Moment hierarchy for the spin-1/2 Heisenberg model on the simplex-decorated NbO net, J = (1, 1, 1)

Spins 1/2 sit on the infinite NbO net with every site replaced by a fully connected group of sites, one for each of its bonds. Its 3D cell has twelve sites (A1 to A12), and A7(−1,−1,0) is A7 shifted by (−1,−1,0) cells. Each cell's 24 bonds form three symmetry classes:
class 1, J₁ = 1: A1–A3, A1–A4, A2–A3, A2–A4, A5–A6, A5–A8, A6–A7, A7–A8, A9–A10, A9–A12, A10–A11, A11–A12 (making squares)
class 2, J₂ = 1: A1–A2, A3–A4, A5–A7, A6–A8, A9–A11, A10–A12 (making dimers)
class 3, J₃ = 1: A1–A7(−1,−1,0), A2–A5, A3–A9, A4–A11(−1,0,−1), A6–A10(0,1,0), A8–A12(0,0,−1) (making dimers)
H = Σ J Sᵢ·Sⱼ counts each bond once, with ħ = 1. Bound the ground-state energy per site, e.

Bounds and proved ranges are rounded outwards (lower ends down, upper ends up), and a tiny safety margin can shift even round values. Gaps and percentages come from the printed numbers.

Let c₁, c₂, c₃ be the means of ⟨S·S⟩ over each class. Then e = c₁ + 0.5 c₂ + 0.5 c₃. Squares give a first bound. Their four-spin terms cancel by S×S = iS, and an unbonded pair is given its extreme S·S.
Let S be A1's spin, and L₁ the sum over A3, A4, L₂ the spin of A2 and L₃ the spin of A7(−1,−1,0). For U = −2.01 S − 0.38 L₁ − 0.38 L₂ − 0.52 L₃ + iS×(0.77 L₁ + 0.77 L₂ + L₃) and V = 1 + S·(0.77 L₁ + 0.77 L₂ + L₃),
  0 ≤ U†·U + V² = 4.030075 + 4.9849 S·L₁ + 4.9849 S·L₂ + 6.0704 S·L₃ + 0.589075 L₁² + 1.17815 L₁·L₂ + 1.5502 L₁·L₃ + 0.589075 L₂² + 1.5502 L₂·L₃ + 1.0204 L₃².
On average S·L₁ = 2c₁, S·L₂ = c₂, S·L₃ = c₃, L₁² = 1.5 + 2c₂, L₁·L₂ = 2c₁, L₁·L₃ ≤ 0.5, L₂² = 0.75, L₂·L₃ ≤ 0.25 and L₃² = 0.75, so 12.3261 c₁ + 6.16305 c₂ + 6.0704 c₃ ≥ −1165351/160000.
Multiplying by 0.08113 gives e ≥ −0.59091 + R, with the remainder R = −0.00002 c₁ − 0.000009 c₂ + 0.00751 c₃ (rounded away from zero). Since c₁ ≤ 1/4, c₂ ≤ 1/4 and c₃ ≥ −3/4, R ≥ −0.00564. So e ≥ −0.5966.

Any state bounds e from above. These repeat a unit along the given cell vectors, perhaps with commuting or disjoint gates on top, so that interval arithmetic can evaluate them on the infinite lattice.
optimized unit | repeated by | e ≤
twelve unentangled spins | (1,0,0) (0,1,0) (0,0,1) | −0.25 + 10⁻⁶
twelve spins with 24 commuting gates exp(−iθSᶻSᶻ), one a bond, in local axes | (1,0,0) (0,1,0) (0,0,1) | −0.4203
one 16-site and one 8-site cluster | (1,1,2) (1,0,0) (0,1,0) | −0.4032
one 12-site cluster joined by three 4-site gates | (1,0,0) (0,1,0) (0,0,1) | −0.4512

The matrix ⟨P†Q⟩ over any list of operators is positive semidefinite in every state. A ground state averaged over symmetries keeps its energy, so entries can be equated under translations and 48 point operations, and many vanish or coincide by spin symmetries and time reversal. Optimizing over the remaining entries, or moments, is a semidefinite program, whose dual certificate is verified in interval arithmetic. The list is centred on A1, with 1 included, and reach is the sum of an operator's sites' distances from the centre, in bonds. For example, with A1, A3, A2 as sites 0 to 2, the matrix's real part, summed over components, includes
P \ Q | S₀ | S₁ | S₂ | iS₀×S₁ | iS₀×S₂
S₀ | 3/4 | c₁ | c₂ | −c₁ | −c₂
S₁ | c₁ | 3/4 | c₁ | c₁ | 0
S₂ | c₂ | c₁ | 3/4 | 0 | c₂
iS₀×S₁ | −c₁ | c₁ | 0 | 3/8 − (1/2)c₁ | (1/2)c₁
iS₀×S₂ | −c₂ | 0 | c₂ | (1/2)c₁ | 3/8 − (1/2)c₂

rung | operators added (how many) | moments | e ≥ | relative gap to −0.4512 | uncertified c₁, c₂, c₃ | seconds
1 | Sᵢ to reach 1 (5) | 5 | −0.7501 | 66% | −0.25, −0.25, −0.75 | <0.1
2 | Sᵢ to reach 5 (77) | 124 | −0.7501 | 66% | −0.19, −0.37, −0.75 | <0.1
3 | Sᵢ·Sⱼ on bonds to reach 8 (64) | 290 | −0.6081 | 35% | −0.21, −0.18, −0.61 | 0.2
4 | Sᵢ×Sⱼ on bonds to reach 8 (64) | 592 | −0.5067 | 12% | −0.17, −0.17, −0.52 | 0.6
5 | rank-2 SᵢSⱼ on bonds to reach 8 (64) | 592 | −0.5067 | 12% | −0.17, −0.17, −0.52 | 0.6
6 | products of spins two steps apart to reach 3 (45) | 987 | −0.5063 | 12% | −0.17, −0.17, −0.51 | 1
7 | three-spin products to reach 3 (52) | 1393 | −0.4955 | 9.8% | −0.15, −0.15, −0.54 | 3
8 | Sᵢ·Sⱼ on bonds to reach 10 (127); Sᵢ×Sⱼ on bonds to reach 12 (212); rank-2 SᵢSⱼ on bonds to reach 10 (127); products of spins two steps apart to reach 5 (99); three-spin products to reach 6 (140) | 4475 | −0.4935 | 9.4% | −0.15, −0.15, −0.54 | 54
Rank 2 is the symmetric traceless part of the tensor product, and pairs two steps apart get all three products. Three-spin products live on connected triples, as Sᵢ(Sⱼ·Sₖ) and Sᵢ·(Sⱼ×Sₖ). The levels of a two-arm star require c₂ + c₃ ≥ −1, but rung 2 has −1.12. Rung 3 has −0.79.

Starting from rung 7's −0.4955, each group of operators is either dropped or extended by one shell, and the extensions' gains were used to choose rung 8:
operators | e ≥ if dropped | next reach (how many) | moments | e ≥ if extended
Sᵢ | −0.4981 | 6 (127) | 1709 | −0.4955
Sᵢ·Sⱼ on bonds | −0.4957 | 9 (100) | 1563 | −0.4954
Sᵢ×Sⱼ on bonds | −0.4994 | 9 (100) | 1728 | −0.4949
rank-2 SᵢSⱼ on bonds | −0.4955 | 9 (100) | 1898 | −0.4955
products of spins two steps apart | −0.4956 | 4 (81) | 1649 | −0.4953
three-spin products | −0.5063 | 4 (76) | 1549 | −0.4952
Dropping three-spin products costs most, 0.0108 or 24% of that rung's gap. Of the extensions that were run, that of Sᵢ×Sⱼ on bonds gains most, 0.0006 or 1.4% of that rung's gap. Adding Sᵢ·Sⱼ on bonds gained 0.142 at first, but only 0.0002 of that is lost by dropping them now.

Rung 8 raises the −0.5966 worked out above to −0.4935, with a separate certificate that isn't printed. So −0.4935 ≤ e ≤ −0.4512, which is 0.2012 to 0.2435 below the unentangled state's −0.25. Diagonalizing 12 sites with periods (1,0,0) (0,1,0) (0,0,1) gives an uncertified −0.5135, which the lower bound rules out for the infinite lattice. Minimizing and maximizing a mean under rung 7 and e ≤ −0.4512 bounds it too.
symmetry-averaged mean | rung 8, uncertified | best trial state | proved range
c₁ | −0.149 | −0.235 | −0.437 to 0.003
c₂ | −0.149 | 0.088 | −0.617 to 0.233
c₃ | −0.541 | −0.520 | −0.718 to −0.224
S·S on A1–A9 (2 steps) | 0.086 | not run | −0.038 to 0.211
S·S on A1–A5 (2 steps) | 0.086 | not run | −0.218 to 0.235
S·S on A1–A10(−1,0,0) (3 steps) | −0.092 | not run | −0.299 to 0.170
S·S on A1–A10 (3 steps) | −0.020 | not run | not run
S·S on A1–A6(0,−1,0) (4 steps) | 0.019 | not run | not run

At other values of the spin S, rung 7 and a state with commuting gates, its repeating unit and angles chosen afresh for each row, give these bounds, beside the rung's uncertified means, all divided by S²:
S | e/S² ≥ | e/S² ≤ | relative gap | c₁ | c₂ | c₃ | S·S on A1–A9
1 | −1.5109 | −1.3165 | 15% | −0.49 | −0.49 | −1.54 | 0.33
3/2 | −1.3409 | −1.2059 | 11% | −0.44 | −0.44 | −1.36 | 0.33
2 | −1.2558 | −1.1524 | 9.0% | −0.42 | −0.42 | −1.26 | 0.33
5/2 | −1.2048 | −1.1209 | 7.5% | −0.40 | −0.40 | −1.21 | 0.33
3 | −1.1707 | −1.1002 | 6.4% | −0.39 | −0.39 | −1.17 | 0.34